The head of the 1 ← 0 band of ²³Na²⁹Si⁻

For the ³Σ⁻ state of ²³Na²⁹Si⁻, with electron spin ignored, let ρ = r/(2.875 Å) > 0 be the scaled bond length and z = 1 − 1/ρ. At rotational quantum number J, in cm⁻¹,

H_J = 0.1591(−d²/dρ² + J(J + 1)/ρ²) + V, V = 58900z² − 68000z³ − 47000z⁴ − 50000z⁵ + 770000z⁶.

The constant B = 0.1591 belongs to the reduced mass 12.819 u. V was fitted to B3LYP/def2-TZVPPD energies from 2.48 to 3.61 Å (rms error 0.7 cm⁻¹ about its unrounded minimum) and made to keep a single well outside that range; the rounded numbers define H_J.

Its eigenvalues are E(v, J), v = 0, 1, …. The R branch has lines R(J) = E(1, J + 1) − E(0, J). Find a J at which they stop rising and turn back, and prove it. All claims are about this model, not about experiment.

Bounds, including derived ones, are rounded outwards (lower ones down, upper ones up). Widths come from the rounded bounds, not all of which are printed.

An uncertified grid solution has rotational constants B₀ = 0.158251 and B₁ = 0.156543. With m = J + 1 the lines are then near 190.39 + 0.314794m − 0.001708m², highest at J ≈ 91.2. The centrifugal term −4Dm³, with D = 0.1591²/58900 = 4.30×10⁻⁷, moves this to 81.0, and the grid's own lines peak at J = 79. A proof needs opposite signs for

R(79) − R(78) = E(1, 80) − E(1, 79) − E(0, 79) + E(0, 78),
R(80) − R(79) = E(1, 81) − E(1, 80) − E(0, 80) + E(0, 79).

Upper bounds alone decide neither. Sharp lower bounds up to v = 1 need a rough one on v = 2. Sturm's theorem gives V ≥ 37000(z + 0.007)² − 6 on z < 1. This Kratzer potential has the exact levels 37000·1.007²·(1 − g/n²) − 6, with g = 37000/0.1591 = 232558.140 and n = v + ½ + √(g + (J + ½)²). Hence E(2, 78) ≥ 1333.7 (n = 491.090206), E(2, 79) ≥ 1357.5 (n = 491.251869), E(2, 80) ≥ 1381.6 (n = 491.415524) and E(2, 81) ≥ 1405.9 (n = 491.581169).

At J = 80, the 2 functions ρ^(589.3 + k) exp(−575ρ), k = 0, 1, have Ritz values θ = 1103.721, 1282.995, rounded up. The residuals (H − θᵢ)φᵢ of the Ritz vectors have the Gram matrix

G ≈ [17.32, −6.639; −6.639, 65.36].

The distances to 1381.6 are d = 277.9, 98.61. Lehmann's lower bounds are the eigenvalues of the matrix form of Temple's formula,

θᵢδᵢⱼ − Gᵢⱼ/√(dᵢdⱼ) ≈ [1103.658, 0.040; 0.040, 1282.332],

namely E(0, 80) ≥ 1103.658 and E(1, 80) ≥ 1282.331.

The table's first two rows take their upper bounds from ρ^589.3 to ρ^590.3, times exp(−575ρ), and each later row adds one power at either end. Widths of enclosures are relative to 2B = 0.3182, the spacing of lines near the band's origin. Bounds that are not printed are kept to 7 decimals. Lehmann's times leave out optimizing the Kratzer potential and the exponents.

lower bounds | width of E(0, 80) | width of E(1, 80) | R(79) − R(78) | R(80) − R(79) | time
Kratzer | 5660% | 15400% | [−67, 67] | [−67, 67] | 200 ms
Lehmann, 2 functions | 20% | 209% | [−0.8, 0.8] | [−0.8, 0.8] | 20 ms
Lehmann, 4 functions | 0.23% | 203% | [−0.7, 0.7] | [−0.7, 0.7] | 20 ms
Lehmann, 6 functions | 0.019% | 0.34% | [0.0018, 0.0042] | [−0.0027, −0.0003] | 20 ms
Lehmann, 8 functions | 6.3×10⁻⁵% | 0.015% | [0.002971, 0.003058] | [−0.00160, −0.00148] | 30 ms
Lehmann, 10 functions | 3.1×10⁻⁵% | 0.00041% | [0.0030172, 0.0030199] | [−0.0015404, −0.0015375] | 40 ms

Both signs are first decided with 6 functions. The last row gives

J | E(0, J) | E(1, J + 1) | R(J)
78 | [1055.1080250, 1055.1080251] | [1258.7207416, 1258.7207428] | [203.6127165, 203.6127178]
79 | [1079.2565611, 1079.2565612] | [1282.8722962, 1282.8722975] | [203.6157350, 203.6157364]
80 | [1103.6885742, 1103.6885743] | [1307.3027703, 1307.3027717] | [203.6141960, 203.6141975]

So the R branch of ²³Na²⁹Si⁻ turns back at J = 79, about 13.2 cm⁻¹ above the band's origin. The rigid estimate 91.2 is 12 lines too late, and the corrected one, 81.0, is 2 lines too late.

Gaps and ratios use the printed bounds unless stated. Intermediate decimals and uncertified values are each rounded from full precision.